A Delsarte–Yudin test of a regular simplex with 20 vertices with all antipodes as a ground state of 1/r on S¹⁸

N = 40 classical particles lie on the unit sphere in ℝ¹⁹, and r is the chord between two. The energy E sums 1/r over all 780 pairs, and E₀ is its minimum. The candidate is the vectors in ℝ²⁰ with 1 entry 19 and 19 entries −1, normalized, in the hyperplane of zero sum, together with their negatives.

Bounds are rounded outwards (lower ones down, upper ones up). Unlike other decimals, differences from a bound (also as percentages) use its printed value, and shares of the slack are rounded so that they add up.

Each has squared length 380. Moving j of the positive entries, in C(1, j) C(19, j) ways, lowers the dot product by 400j, so the inner product of the unit vectors is 1 − (20/19)j. The negatives repeat each count with the opposite sign.

With t = x·y = 1 − r²/2, a pair has f(t) = 1/(2 − 2t)^(1/2). The zonal polynomials of S¹⁸ are P₁ = t, P₂ = (19t² − 1)/18, P₃ = (7t³ − t)/6, P₄ = (161t⁴ − 42t² + 1)/120, … Decimals are calculated from unrounded values, and then rounded.
t | partners n | f | P₂ | P₃ | P₄
−1 | 1 | 0.5 | 1 | −1 | 1
−1/19 | 19 | 0.68920244 | −1/19 | 59/6859 | 961/130321
1/19 | 19 | 0.72648316 | −1/19 | −59/6859 | 961/130321
So E/N = ½ Σ n f = 13.699013. The candidate's structure factors S_k = 1 + Σ n P_k are S₁ = 0, S₂ = 0, S₃ = 0, S₄ = 15640/6859, so it's a 3-design. Any configuration's S_k are sums of squares, and for h = Σ c_k P_k,
2E/N = 40c₀ − h(1) + Σ n (f − h) + Σ_(k≥1) c_k S_k.
A bound needs h ≤ f and c₁, c₂, … ≥ 0.

Interpolating f at its own −1, −1/19, −1/19, 1/19, 1/19 gives Newton coefficients 0.5, 0.19971368, 0.13474956, 0.11381892, 0.10271346, and h = 0.72186104 + 0.38525753 P₁ + 0.27707275 P₂ + 0.19023288 P₃ + 0.076556619 P₄. It proves E₀/N ≥ 13.61173, and misses the candidate by (c₄S₄)/2 ≈ 0.0873.

In an ideal 3-design, the 39 partners would have Σt = −1, Σt² = 21/19, Σt³ = −1. Gauss quadrature puts them at the roots of 190t² + 171t − 1, that is at −0.9058, 0.0058, with weights 1.35, 37.65. Let h touch f nearby. The divided differences of f at −6/7, −6/7, 0, 0 are
order 0: 0.51887452, 0.51887452, 0.70710678, 0.70710678
order 1: 0.13969699, 0.2196043, 0.35355339
order 2: 0.093225202, 0.15627394
order 3: 0.073556856
Newton's products expand as
t + 6/7 = 6/7 + P₁
(t + 6/7)² = 733/931 + (12/7) P₁ + (18/19) P₂
(t + 6/7)²t = 12/133 + (43/49) P₁ + (216/133) P₂ + (6/7) P₃
So h = 0.71865008 + 0.36406151 P₁ + 0.20777937 P₂ + 0.063048734 P₃. The slack f − h = (t + 6/7)²t² f⁽⁴⁾(ξ)/24 is nonnegative, like every derivative of f. Hence E₀/N ≥ (40c₀ − h(1))/2 ≈ (40 × 0.71865008 − 1.3535397)/2, and
13.69623 ≤ E₀/N ≤ 13.69902.

These bounds differ by 0.00279, which is 0.70% of the 0.397 saved over random positions. Of the slack, 12.2% comes from t = −1, 36.5% from t = −1/19 and 51.3% from t = 1/19. The best of 100 numerical descents has the candidate's energy, to 0.01% of the gap, so its optimality is left open here.

Lower degrees give 13.615 (degree 1, contacts at −0.026) and 13.6927 (degree 2, contacts at −1, 0.003).